The anatomy of a DQG certificate for chloramine (H₂NCl), (12e, 9o)

The model geometry is Cs, with these bond lengths in Å: N–Cl 1.75; each N–H 1.02. Angles: H1–N–H2 105°, H1–N–Cl 104°. H is the Coulomb Hamiltonian of 12 electrons in the 9 natural orbitals of a ¹A′ CASSCF/cc-pVDZ solution, with 7 inner orbitals (6 a′, 1 a″) kept full. This finite model is defined by its integrals in double precision, and its lower bounds say nothing about the continuum.

Orbitals (Cs labels; main atomic weights):
1 (a″): Cl 3p
2 (a′): Cl 3s
3 (a′): on N; N 2s 61%, N 2p 29%
4 (a′): σ(N–H); N 2p 58%, H 1s 32%
5 (a″): σ(N–H); N 2p 60%, H 1s 38%
6 (a′): σ(N–Cl); Cl 3p 52%, N 2p 45%
7 (a′): σ*(N–Cl); Cl 3p 43%, N 2p 42%
8 (a″): σ*(N–H); H 1s 58%, N 2p 35%
9 (a′): σ*(N–H); H 1s 52%, N 2p 19%, non-valence 13%

The determinant Φ with occupations |222222000⟩ lies at −515.0708 hartree. E is H's lowest singlet eigenvalue, in millihartree (mEh) from there, and −E will be called the correlation energy. Which spin and symmetry blocks of the D, Q and G conditions carry the lower bound, and which squares hold its slack?

Energy bounds are rounded outwards (lower ones down, upper ones up). The gaps and percentages that follow come from the printed numbers, except the channels' shares in Φ and Ψ, which are rounded to add up to 100%.

⟨H⟩ is linear in the one- and two-electron density matrices (the moments), so its minimum under conditions that every state obeys is a lower bound, here certified in interval arithmetic. The minimizing moments are called the optimum. With annihilators a, occupations n = a†a and their total N, ⟨B†B⟩ ≥ 0 for any linear combination B of monomials aa (D), a†a† (Q) or a†a (G). The moments are spin-invariant, and obey the sum rules ⟨X(N − 12)⟩ = ⟨XS_z⟩ = 0 for X = 1 or a†a. So the 12 electrons form 21 singlet and 45 triplet pairs, and the 6 holes 6 and 9. The singlet operators are P(p,q) = (a_p↑a_q↓ + a_q↑a_p↓)/√2, P(p,p) = a_p↑a_p↓ and C(p,q) = (a†_p↑a_q↑ + a†_p↓a_q↓)/√2, and the triplets are represented by R(p,q) = a_p↑a_q↑ and M(p,q) = a†_p↑a_q↓. Each condition thus splits into a singlet and a triplet channel, which are matrices with a row for each operator.

Full CI (1,292 ¹A′ functions) gives a state Ψ with the leading weights |222222000⟩ 0.956, |222220200⟩ 0.016, |222112011⟩ 0.0076, |222202020⟩ 0.0047, |222022002⟩ 0.0042, |222121101⟩ 0.0033 and occupations 2.000, 1.999, 1.997, 1.978, 1.976, 1.960, 0.044, 0.023, 0.023. Ψ proves E ≤ −85.24 and is numerically exact, so a lower bound's gap to that is its own slack. DQG gives E ≥ −92.17 in 0.9 s, a gap of 6.93 mEh, or 8.1% of the correlation energy.

The multipliers found write H − L = Σ w B†B, with L the bound and w ≥ 0 in mEh, up to the sum rules and the spin average. So in Φ the squares add up to −L = 92.17 mEh. These are the largest, with the leading terms of each normalized B (all such details are uncertified).
block | terms of B that annihilate Φ | its other terms | w | ⟨B†B⟩ in Φ | product
G singlet A′ | 0.59 C(4,9) + 0.54 C(5,8) + 0.42 C(6,7) + … | 0.13 C(1,1) + 0.12 C(7,6) + 0.11 C(2,2) + 0.11 C(8,5) + 0.11 C(9,4) + … | 1456 | 0.037 | 53.9
G triplet A′ | 0.51 M(4,9) + 0.49 M(5,8) − 0.48 M(3,3) + … | −0.06 M(8,5) − 0.06 M(9,4) − 0.04 M(7,6) + … | 704 | 0.0086 | 6.05
Q singlet A′ | 0.94 P†(3,3) + 0.19 P†(2,3) − 0.16 P†(3,4) + … | 0.05 P†(7,7) + 0.04 P†(8,8) + 0.03 P†(7,9) + 0.02 P†(9,9) | 1036 | 0.0052 | 5.39
G triplet A′ | 0.71 M(3,3) + 0.41 M(5,8) + 0.39 M(4,9) + … | −0.05 M(8,5) − 0.04 M(9,4) − 0.03 M(7,6) + … | 665 | 0.0052 | 3.46
That is 75% of the sum.

In Ψ they add up to the gap, and the bound would be exact if every B annihilated Ψ. These are the largest there.
block | terms of B that annihilate Φ | its other terms | w | ⟨B†B⟩ in Ψ | product
Q singlet A′ | 0.94 P†(3,3) + 0.19 P†(2,3) − 0.16 P†(3,4) + … | 0.05 P†(7,7) + 0.04 P†(8,8) + 0.03 P†(7,9) + 0.02 P†(9,9) | 1036 | 0.00047 | 0.487
G singlet A″ | 0.55 C(5,9) + 0.52 C(4,8) + 0.38 C(9,8) + … | 0.03 C(9,5) + 0.02 C(8,4) + … | 884 | 0.00048 | 0.424
G singlet A′ | 0.59 C(4,9) + 0.54 C(5,8) + 0.42 C(6,7) + … | 0.13 C(1,1) + 0.12 C(7,6) + 0.11 C(2,2) + 0.11 C(8,5) + 0.11 C(9,4) + … | 1456 | 0.00028 | 0.408
G singlet A″ | 0.43 C(4,8) + 0.43 C(5,9) − 0.41 C(4,5) + … | 0.03 C(9,5) + 0.02 C(8,4) − 0.01 C(8,3) + … | 624 | 0.00059 | 0.368
That is 24% of the sum.

Each channel's share of those two sums, over all its squares before rounding, and the bound without it:
channel | rows | in Φ | in Ψ | E ≥ without it | factor on the gap
D singlet | 45 | 5% | 3% | −94.20 | ×1.29
D triplet | 36 | < 1% | < 1% | −92.17 | ×1.00
Q singlet | 45 | 13% | 15% | −102.99 | ×2.56
Q triplet | 36 | < 1% | 13% | −94.64 | ×1.36
G singlet | 81 | 65% | 56% | −382 | ×42.8
G triplet | 81 | 17% | 13% | −100.62 | ×2.22

Without the G singlet, the optimum violates G, for example on orbitals 4, 5 [σ(N–H)] and 8, 9 [σ*(N–H)]. Take B₁ = a†₈↑a₅↑, B₂ = a†₅↓a₈↓ and B₃ = a†₄↑a₉↑.
rounded mean of | Ψ | optimum
B₁†B₁ = n₅↑(1−n₈↑) = n₅↑ − n₅↑n₈↑ | 0.986 | 0.932
B₂†B₂ = (1−n₅↓)n₈↓ = n₈↓ − n₅↓n₈↓ | 0.010 | 0.068
B₃†B₃ = (1−n₄↑)n₉↑ = n₉↑ − n₄↑n₉↑ | 0.009 | 0.067
B₁†B₂ = a†₅↑a₈↑a†₅↓a₈↓ = a†₅↑a†₅↓a₈↓a₈↑ | −0.070 | −0.250
B₁†B₃ = a†₅↑a₈↑a†₄↑a₉↑ = −a†₄↑a†₅↑a₉↑a₈↑ | −0.020 | −0.249
B₂†B₃ = a†₈↓a₅↓a†₄↑a₉↑ = −a†₄↑a†₈↓a₉↑a₅↓ | 0.004 | 0.000
For B = B₁ + 2B₂ + 2B₃, the last column gives ⟨B†B⟩ = 0.932 + 4×0.068 + 4×0.067 − 4×0.250 − 4×0.249 + 8×0.000 = −0.524, against 0.734 in Ψ.

Without the Q singlet, the optimum violates Q, for example on orbitals 3 [on N], 6 [σ(N–Cl)] and 7 [σ*(N–Cl)]. Take B₁ = a†₇↑a†₇↓, B₂ = a†₆↑a†₆↓ and B₃ = a†₃↑a†₃↓.
rounded mean of | Ψ | optimum
B₁†B₁ = (1−n₇↑)(1−n₇↓) = 1 − n₇↑ − n₇↓ + n₇↑n₇↓ | 0.974 | 0.966
B₂†B₂ = (1−n₆↑)(1−n₆↓) = 1 − n₆↑ − n₆↓ + n₆↑n₆↓ | 0.017 | 0.016
B₃†B₃ = (1−n₃↑)(1−n₃↓) = 1 − n₃↑ − n₃↓ + n₃↑n₃↓ | 0.001 | 0.002
B₁†B₂ = a₇↓a₇↑a†₆↑a†₆↓ = a†₆↑a†₆↓a₇↓a₇↑ | −0.126 | −0.143
B₁†B₃ = a₇↓a₇↑a†₃↑a†₃↓ = a†₃↑a†₃↓a₇↓a₇↑ | −0.026 | −0.056
B₂†B₃ = a₆↓a₆↑a†₃↑a†₃↓ = a†₃↑a†₃↓a₆↓a₆↑ | 0.003 | −0.007
For B = B₁ + 4B₂ + 4B₃, the last column gives ⟨B†B⟩ = 0.966 + 16×0.016 + 16×0.002 − 8×0.143 − 8×0.056 − 32×0.007 = −0.562, against 0.142 in Ψ.

Without the G triplet, the optimum violates G, for example on orbital 3 [on N]. For B = a†₃↑a₃↓, B†B = (1−n₃↑)n₃↓ = n₃↓ − n₃↑n₃↓ has the mean 0.0002 in Ψ, but −0.0020 in that optimum.

Without the Q triplet, the optimum violates Q, for example on orbitals 6 [σ(N–Cl)] and 7 [σ*(N–Cl)]. For B = a†₆↑a†₇↑, B†B = (1−n₆↑)(1−n₇↑) = 1 − n₆↑ − n₇↑ + n₆↑n₇↑ has the mean 0.0004 in Ψ, but −0.0014 in that optimum.

Without the D singlet, the optimum violates D, for example on orbitals 6 [σ(N–Cl)], 7 [σ*(N–Cl)] and 9 [σ*(N–H)]. Take B₁ = a₆↓a₆↑, B₂ = a₇↓a₇↑ and B₃ = a₉↓a₉↑.
rounded mean of | Ψ | optimum
B₁†B₁ = n₆↑n₆↓ | 0.976 | 0.976
B₂†B₂ = n₇↑n₇↓ | 0.018 | 0.019
B₃†B₃ = n₉↑n₉↓ | 0.006 | 0.005
B₁†B₂ = a†₆↑a†₆↓a₇↓a₇↑ | −0.126 | −0.134
B₁†B₃ = a†₆↑a†₆↓a₉↓a₉↑ | −0.005 | −0.027
B₂†B₃ = a†₇↑a†₇↓a₉↓a₉↑ | 0.002 | −0.006
For B = B₁ + 5B₂ + 4B₃, the last column gives ⟨B†B⟩ = 0.976 + 25×0.019 + 16×0.005 − 10×0.134 − 8×0.027 − 40×0.006 = −0.265, against 0.302 in Ψ.

Dropping a single symmetry block of G gives these lower bounds, and factors on the gap.
symmetry | rows | singlet | triplet
A′ | 45 | −382 (×42.8) | −99.72 (×2.09)
A″ | 36 | −101.63 (×2.37) | −92.78 (×1.09)